Cutting planes from counting electrons and coupling spins: 11 electrons in 8 orbitals of the radical [O]B=O with its O1–B and B–O3 bonds stretched to 1.45 Å

The radical BO₂ (SMILES [O]B=O, with its heavy atoms numbered from the left), with its O1–B and B–O3 bonds stretched from 1.24 to 1.45 Å. It lies along z. We keep 11 electrons in 8 localized ROHF/cc-pVDZ orbitals of the doublet, and freeze the other 10. Filled in the mean field: 1 = sp(O1), 2 = sp(O3), 3 = px(O1), 4 = px(O3), 5 = πy(O1–B–O3). Half filled: 6 = py(O1) − py(O3). Empty: 7 = px(B), 8 = πy*(O1–B–O3).

H = Σ h_pq E_pq + ½ Σ (pq|rs)(E_pq E_rs − δ_qr E_ps), where E_pq = a_p†a_q + b_p†b_q, and a and b annihilate up and down electrons. Our bounds are for this finite model, defined by these rounded integrals, with h_pq = h_qp, (pq|rs) = (qp|rs) = (rs|pq) and all others zero. Repulsion integrals under 5 were replaced by their mean field. All energies are in millihartree.
h11 = −4947, h22 = −4947, h33 = −4492, h44 = −4492, h55 = −4264, h66 = −4544, h77 = −3494, h88 = −3640, h12 = −13, h34 = 58, h37 = 336, h47 = 336, h58 = −580
(11|11) = 884, (11|22) = 155, (11|33) = 693, (11|44) = 173, (11|55) = 393, (11|66) = 445, (11|77) = 324, (11|88) = 348, (22|22) = 884, (22|33) = 173, (22|44) = 693, (22|55) = 393, (22|66) = 445, (22|77) = 324, (22|88) = 348, (33|33) = 712, (33|44) = 197, (33|55) = 394, (33|66) = 428, (33|77) = 366, (33|88) = 366, (44|44) = 712, (44|55) = 394, (44|66) = 428, (44|77) = 366, (44|88) = 366, (55|55) = 405, (55|66) = 428, (55|77) = 361, (55|88) = 392, (66|66) = 475, (66|77) = 345, (66|88) = 381, (77|77) = 463, (77|88) = 414, (88|88) = 446
(13|13) = 102, (15|15) = 38, (16|16) = 55, (17|17) = 19, (18|18) = 26, (24|24) = 102, (25|25) = 38, (26|26) = 55, (27|27) = 19, (28|28) = 26, (35|35) = 14, (36|36) = 18, (37|37) = 61, (38|38) = 7, (45|45) = 14, (46|46) = 18, (47|47) = 61, (48|48) = 7, (56|56) = 221, (57|57) = 8, (58|58) = 83, (68|68) = 92, (78|78) = 19
(11|34) = −13, (11|37) = −147, (11|47) = 30, (11|56) = 239, (11|58) = 91, (11|68) = 158, (22|34) = −13, (22|37) = 30, (22|47) = −147, (22|56) = −239, (22|58) = 91, (22|68) = −158, (33|34) = −10, (33|37) = −126, (33|47) = 36, (33|56) = 208, (33|58) = 59, (33|68) = 129, (44|34) = −10, (44|37) = 36, (44|47) = −126, (44|56) = −208, (44|58) = 59, (44|68) = −129, (55|34) = −5, (55|37) = −21, (55|47) = −21, (55|58) = 38, (66|34) = −9, (66|37) = −43, (66|47) = −43, (66|58) = 82, (77|34) = 7, (77|37) = 28, (77|47) = 28, (77|58) = −35, (88|37) = 10, (88|47) = 10, (88|58) = −28
(13|14) = −5, (13|17) = −40, (15|16) = 46, (15|18) = 30, (16|18) = 37, (23|24) = −5, (24|27) = −40, (25|26) = −46, (25|28) = 30, (26|28) = −37, (34|37) = 7, (34|47) = 7, (34|58) = −9, (35|36) = 16, (35|38) = 7, (35|67) = −5, (35|78) = −7, (36|38) = 9, (36|67) = −5, (36|78) = −6, (37|56) = −65, (37|58) = −40, (37|68) = −44, (38|57) = −5, (45|46) = −16, (45|48) = 7, (45|67) = 5, (45|78) = −7, (46|48) = −9, (46|67) = −5, (46|78) = 6, (47|56) = 65, (47|58) = −40, (47|68) = 44, (48|57) = −5, (56|68) = 135, (57|78) = −7

How far can a lower bound on the energy E of the lowest doublet be raised by linear inequalities that can be derived by hand, with no new matrix conditions? The variational 2-RDM (two-electron reduced density matrix) lower bound, or bootstrap, is a semidefinite program. Its unknowns are the one- and two-body moments (expectation values), and it minimizes ⟨H⟩ under conditions that the true state meets. The moments that it finds, the minimizer, need not be those of any state. They can be taken real, and averaged over spin rotations and the changes of orbitals' signs that leave H unchanged. For an open shell, averaging over rotations makes the program smaller but the bound weaker. We start with the sum rules ⟨N⟩ = 11, ⟨E_pq N⟩ = 11⟨E_pq⟩ and ⟨S²⟩ = ¾, and with ⟨O†O⟩ ≥ 0 for every O that removes two electrons (the P condition), adds two (Q) or moves one (G). At each step we try several further conditions, and keep the cheapest that gains at least half as much as the best.

For orbital 1, say, α1 = a1†a1, β1 = b1†b1, α1′ = 1 − α1, n1 = E11, m1 = 2 − n1, S1 is its spin, and z1, s1 and d1 project on zero, single and double occupation. A configuration lists the number of electrons in each orbital. The upper bound comes from a trial state, here the lowest doublet eigenvector, at −29341.414. Its main configurations, with their weights rounded down, are 22212200 40.6%, 22122200 40.6%, 22112210 8.3%, 22212101 2.2%, 22122101 2.2%, 22111211 2.2%. Numbers are computed in floating point unless they are called proved. Proved bounds are rounded outwards. Unproved energies and gains can be off by 1 in their last digit, as we round them so that they add up. Working uses the printed numbers, an expectation value given without working uses the unrounded moments, and a 0 may be a small number rounded.

Step 1. P, Q and G give −29363.271, which leaves a gap of 21.857. We show a few of the moments, rounded, in units of 10⁻³. We mostly pick ones that differ a lot from the trial state's, or that a test below depends on.
moment | meaning | trial state | minimizer
d7 | px(B) doubly occupied | 8 | 27
m3 | holes in px(O1) | 566 | 324
m6 | holes in orbital 6 | 55 | 440
n7 | electrons in px(B) | 134 | 121
m3m4 | holes in px(O1) times holes in px(O3) | 125 | 78
n7n8 | electrons in px(B) times electrons in πy*(O1–B–O3) | 28 | 113
E85 | an electron from πy(O1–B–O3) to πy*(O1–B–O3) | 168 | 60
Against the trial state, the minimizer changes the terms of H that move no electrons by −2.81. Among the others, it saves most on moving an electron from πy(O1–B–O3) to πy*(O1–B–O3) (−24.09), then an electron from πy(O1–B–O3) to orbital 6 (−19.15), then two electrons from px(O1) and πy(O1–B–O3) to orbital 6 and px(B) (−10.15).

To find the numbered tests, we scan thousands of simple inequalities at the minimizer, and pick a few that it breaks, favouring short ones with a large estimated gain.

(1) X = α3′ + α4′ − α7 takes integer values, so X(X − 1) ≥ 0.
⟨½X(X − 1)⟩ = ⟨α7 + α3′α4′ − α3′α7 − α4′α7⟩ = 61 + 26 − 53 − 53 = −19, which is impossible. The trial state gives 1.

(2) X = m5 + m6 + n7 − 2 n8 takes integer values, so X² ≥ X.
⟨X⟩ = ⟨m5 + m6 + n7 − 2 n8⟩ = 126 + 440 + 121 − 2(96) = 495
⟨X²⟩ = ⟨m5 + m6 + n7 + 4 n8 + 2 z5 + 2 z6 + 2 d7 + 8 d8 + 2 m5m6 + 2 m5n7 − 4 m5n8 + 2 m6n7 − 4 m6n8 − 4 n7n8⟩ = 126 + 440 + 121 + 4(96) + 2(15) + 2(4) + 2(27) + 8(33) + 2(63) + 2(83) − 4(137) + 2(38) − 4(114) − 4(113) = 339
⟨½X(X − 1)⟩ = ½(339) − ½(495) = −78, which is impossible. The trial state gives 91. Mixing in 78/169 ≈ 46% of the trial state would repair it, so alone it can close at most that much of the gap.

(3) W = 3 S4·S7 + 2 S3·S7 vanishes unless px(B) has an unpaired electron. If only orbital 4 has one too, W ≥ −9/4, and if only 3 has, W ≥ −3/2. If both have, W is 5/4 in the quartet and −5/4 ± ½√7 in the doublets. So, rounding down, W ≥ −(21/8) s7.
⟨(21/8) s7 + 3 S4·S7 + 2 S3·S7⟩ = (21/8)(68) + 3(−52) + 2(−52) = −81.5, which is impossible. The trial state gives 43. So alone it can close at most 81.5/124.5 ≈ 65% of the gap.

A triangle inequality says that the probabilities of an occupation pattern on three spin orbitals and of its opposite have a nonnegative sum.
A condition's cost is its number of Lagrange multipliers: one for an equation or inequality, and r(r + 1)/2 for each spin block with r rows, which makes 6304 for P, Q and G. Its gain is the rise in the bound when we add it and solve again.
condition | cost | gain
(1) alone | 1 | 0.709
(2) alone | 1 | 0.820
(3) alone | 1 | 0.750
(1), (2) and (3) | 3 | 1.748
(1) for every choice of orbitals | 56 | 1.247
(3) for every choice of orbitals | 336 | 1.827
all triangle inequalities | 1120 | 2.435
We keep (1), (2) and (3), and the gap falls to 20.109.

Step 2.
moment | meaning | trial state | minimizer
d8 | πy*(O1–B–O3) doubly occupied | 10 | 36
m3 | holes in px(O1) | 566 | 328
m6 | holes in orbital 6 | 55 | 440
S7·S8 | spin correlation of px(B) and πy*(O1–B–O3) | −3 | 3
E85 | an electron from πy(O1–B–O3) to πy*(O1–B–O3) | 168 | 58

(4) While πy*(O1–B–O3) holds one electron, the other orbitals have spin 0 or 1, to make ½ in all. Then S8·S = ½(S² + S8² − (S − S8)²) is ¾ or −¼. So S8·S ≥ −¼ s8.
⟨S8·S⟩ = ⟨¾ s8 + S1·S8 + S2·S8 + S3·S8 + S4·S8 + S5·S8 + S6·S8 + S7·S8⟩ = ¾(24) + 0 + 0 + 8 + 8 + (−13) + (−50) + 3 = −26
⟨¼ s8 + S8·S⟩ = ¼(24) + (−26) = −20, which is impossible. The trial state gives 23.2. So alone it can close at most 20/43.2 ≈ 46% of the gap.

(5) The spin of orbital 6 can couple to πy*(O1–B–O3) only while that holds one electron, and S6·S8 is −¾ in a singlet and ¼ in a triplet. So S6·S8 ≥ −¾ s8.
⟨¾ s8 + S6·S8⟩ = ¾(24) + (−50) = −32, which is impossible. The trial state gives 21.7. So alone it can close at most 32/53.7 ≈ 60% of the gap.

(6) Let T = S3 + S4 + S7, the spin of px(O1), px(O3) and px(B), and R = S − T. They must couple to spin ½, so T·S = ½(S² + T² − R²) is 0 if T² = 0, and otherwise has these ranges: T² = ¾, −¼ to ¾; T² = 2, −½ to 1; T² = 15/4, −¾ to 5/4. So T² − T·S ≥ 0.
⟨T·R⟩ = ⟨S1·S3 + S2·S3 + S3·S5 + S3·S6 + S3·S8 + S1·S4 + S2·S4 + S4·S5 + S4·S6 + S4·S8 + S1·S7 + S2·S7 + S5·S7 + S6·S7 + S7·S8⟩ = 0 + 0 + (−1) + 2 + 8 + 0 + 0 + 0 + 2 + 8 + 0 + 0 + 7 + 5 + 3 = 34
With T·S = T² + T·R, ⟨T² − T·S⟩ = ⟨−T·R⟩ = −34, which is impossible. The trial state gives 2.2.

condition | cost | gain
(4) alone | 1 | 0.317
(5) alone | 1 | 1.238
(6) alone | 1 | 1.571
(4), (5) and (6) | 3 | 1.962
(4) for every choice of orbitals | 8 | 0.317
(5) for every choice of orbitals | 56 | 1.239
(6) for every choice of orbitals | 56 | 1.586
all triangle inequalities | 1120 | 1.496
We keep (6) alone, and the gap falls to 18.538.

Step 3.
moment | meaning | trial state | minimizer
d8 | πy*(O1–B–O3) doubly occupied | 10 | 35
m3 | holes in px(O1) | 566 | 346
m6 | holes in orbital 6 | 55 | 409
m6n7 | holes in orbital 6 times electrons in px(B) | 4 | 52
E85 | an electron from πy(O1–B–O3) to πy*(O1–B–O3) | 168 | 67

(7) X = α3′ + β6′ + α8 − β8 takes integer values, so X(X − 1) ≥ 0.
⟨½X(X − 1)⟩ = ⟨β8 + α3′β6′ + α3′α8 − α3′β8 + β6′α8 − β6′β8 − α8β8⟩ = 48 + 5 + 12 − 17 + 14 − 39 − 35 = −12, which is impossible. The trial state gives 19.8. So alone it can close at most 12/31.8 ≈ 38% of the gap.

(8) The spin of πy*(O1–B–O3) can't pair fully with πy(O1–B–O3), orbital 6 and px(B) at once. They have spin j ≤ 3/2, and its product with a spin ½ is at least −(j + 1)/2. So S8·(S5 + S6 + S7) ≥ −(5/4) s8.
⟨(5/4) s8 + S5·S8 + S6·S8 + S7·S8⟩ = (5/4)(26) + (−13) + (−39) + (−6) = −25.5, which is impossible. The trial state gives 36. So alone it can close at most 25.5/61.5 ≈ 41% of the gap.

(9) X = m4 + m6 − n7, or 4 less the electrons in px(O3), orbital 6 and px(B), takes integer values, so X² ≥ X.
⟨X⟩ = ⟨m4 + m6 − n7⟩ = 353 + 409 − 132 = 630
⟨X²⟩ = ⟨m4 + m6 + n7 + 2 z4 + 2 z6 + 2 d7 + 2 m4m6 − 2 m4n7 − 2 m6n7⟩ = 353 + 409 + 132 + 2(8) + 2(3) + 2(26) + 2(21) − 2(150) − 2(52) = 606
⟨½X(X − 1)⟩ = ½(606) − ½(630) = −12, which is impossible. The trial state gives 36. So alone it can close at most 12/48 ≈ 25% of the gap.

condition | cost | gain
(7) alone | 1 | 0.354
(8) alone | 1 | 0.372
(9) alone | 1 | 0.060
(9) for every choice of orbitals | 56 | 0.127
(5) for every choice of orbitals | 56 | 0.392
(7) for every choice of orbitals | 336 | 0.418
all triangle inequalities | 1120 | 0.638
We keep (8) alone, and the gap falls to 18.166.

Step 4.
moment | meaning | trial state | minimizer
d7 | px(B) doubly occupied | 8 | 23
d8 | πy*(O1–B–O3) doubly occupied | 10 | 30
m6 | holes in orbital 6 | 55 | 465
m6n8 | holes in orbital 6 times electrons in πy*(O1–B–O3) | 62 | 106
E85 | an electron from πy(O1–B–O3) to πy*(O1–B–O3) | 168 | 68
Against the trial state, the minimizer changes the terms of H that move no electrons by −21.72. Among the others, it saves most on moving an electron from πy(O1–B–O3) to πy*(O1–B–O3) (−27.29), then two electrons from px(O1) and πy(O1–B–O3) to orbital 6 and px(B) (−11.26), then a pair from πy(O1–B–O3) to πy*(O1–B–O3) (−10.72).

(10) The spin of px(B) can't pair fully with px(O1) and px(O3) at once. They have spin j ≤ 1. So S7·(S3 + S4) ≥ −s7.
⟨s7 + S3·S7 + S4·S7⟩ = 82 + (−49) + (−39) = −6, which is impossible. The trial state gives 11.1. So alone it can close at most 6/17.1 ≈ 35% of the gap.

(11) W = 2 S6·S8 + S5·S8 vanishes unless πy*(O1–B–O3) has an unpaired electron. If only orbital 6 has one too, W ≥ −3/2, and if only 5 has, W ≥ −¾. If both have, W is ¾ in the quartet and −¾ ± ½√3 in the doublets. So, rounding down, W ≥ −(13/8) s8.
⟨(13/8) s8 + 2 S6·S8 + S5·S8⟩ = (13/8)(40) + 2(−33) + (−14) = −15, which is impossible. The trial state gives 32. So alone it can close at most 15/47 ≈ 32% of the gap.

(12) X = β4′ + α6′ + β6′ − α8 takes integer values, so X(X − 1) ≥ 0.
⟨½X(X − 1)⟩ = ⟨α8 + β4′α6′ + β4′β6′ − β4′α8 + α6′β6′ − α6′α8 − β6′α8⟩ = 50 + 5 + 5 − 17 + 3 − 37 − 16 = −7, which is impossible. The trial state gives 16.3. So alone it can close at most 7/23.3 ≈ 30% of the gap.

condition | cost | gain
(10) alone | 1 | 0.222
(11) alone | 1 | 0.262
(12) alone | 1 | 0.162
(10) for every choice of orbitals | 168 | 0.504
(12) for every choice of orbitals | 168 | 0.344
(11) for every choice of orbitals | 336 | 0.286
(7) for every choice of orbitals | 336 | 0.056
all triangle inequalities | 1120 | 0.266
We keep (11) alone, and the gap falls to 17.904.

In one more step we solve with 5 conditions, but the one that we would keep narrows the gap by under 1%. We stop without it.

Erdahl's T1 condition is ⟨O†O + OO†⟩ ≥ 0 for any sum O of products of three annihilators. The three-body terms cancel. T2 is like T1, but for products of a creator followed by two annihilators. T2′ extends T2 by letting each of its two squares add its own single annihilators, on any of the same orbitals, to O.
These four additions cost 6, and close 18% of the gap. Leaving out each addition in turn would lose 2.671, 0.557, 0.000 and 0.262. So (8) could now be dropped. For comparison, P, Q and G would leave 10.739 with all of T1 at a cost of 15792, or 2.609 with all of T2′ at a cost of 164856. On top of all of T2′, our inequalities would add next to nothing.

For the member of the multiplet with Sz = S, which S₊ annihilates, instead of the average over rotations, P, Q and G alone would cost 18200 and leave an energy gap of 11.562.

For the conditions that we kept, the Lagrange multipliers write H as a constant plus terms with nonnegative expectation values (a sum-of-squares certificate, too long to print). Rounding them and the trial state, checking in exact arithmetic and rounding the result outwards proves −29359.318 ≤ E ≤ −29341.414.
Evaluating the certificate in the trial state shows where the remaining gap is, rounded so as to add up: 0.822 in P, 3.064 in Q, 10.049 in G, 3.072 in (1), (2) and (3), 0.119 in (6) and 0.778 in (11). The other condition has under 0.001.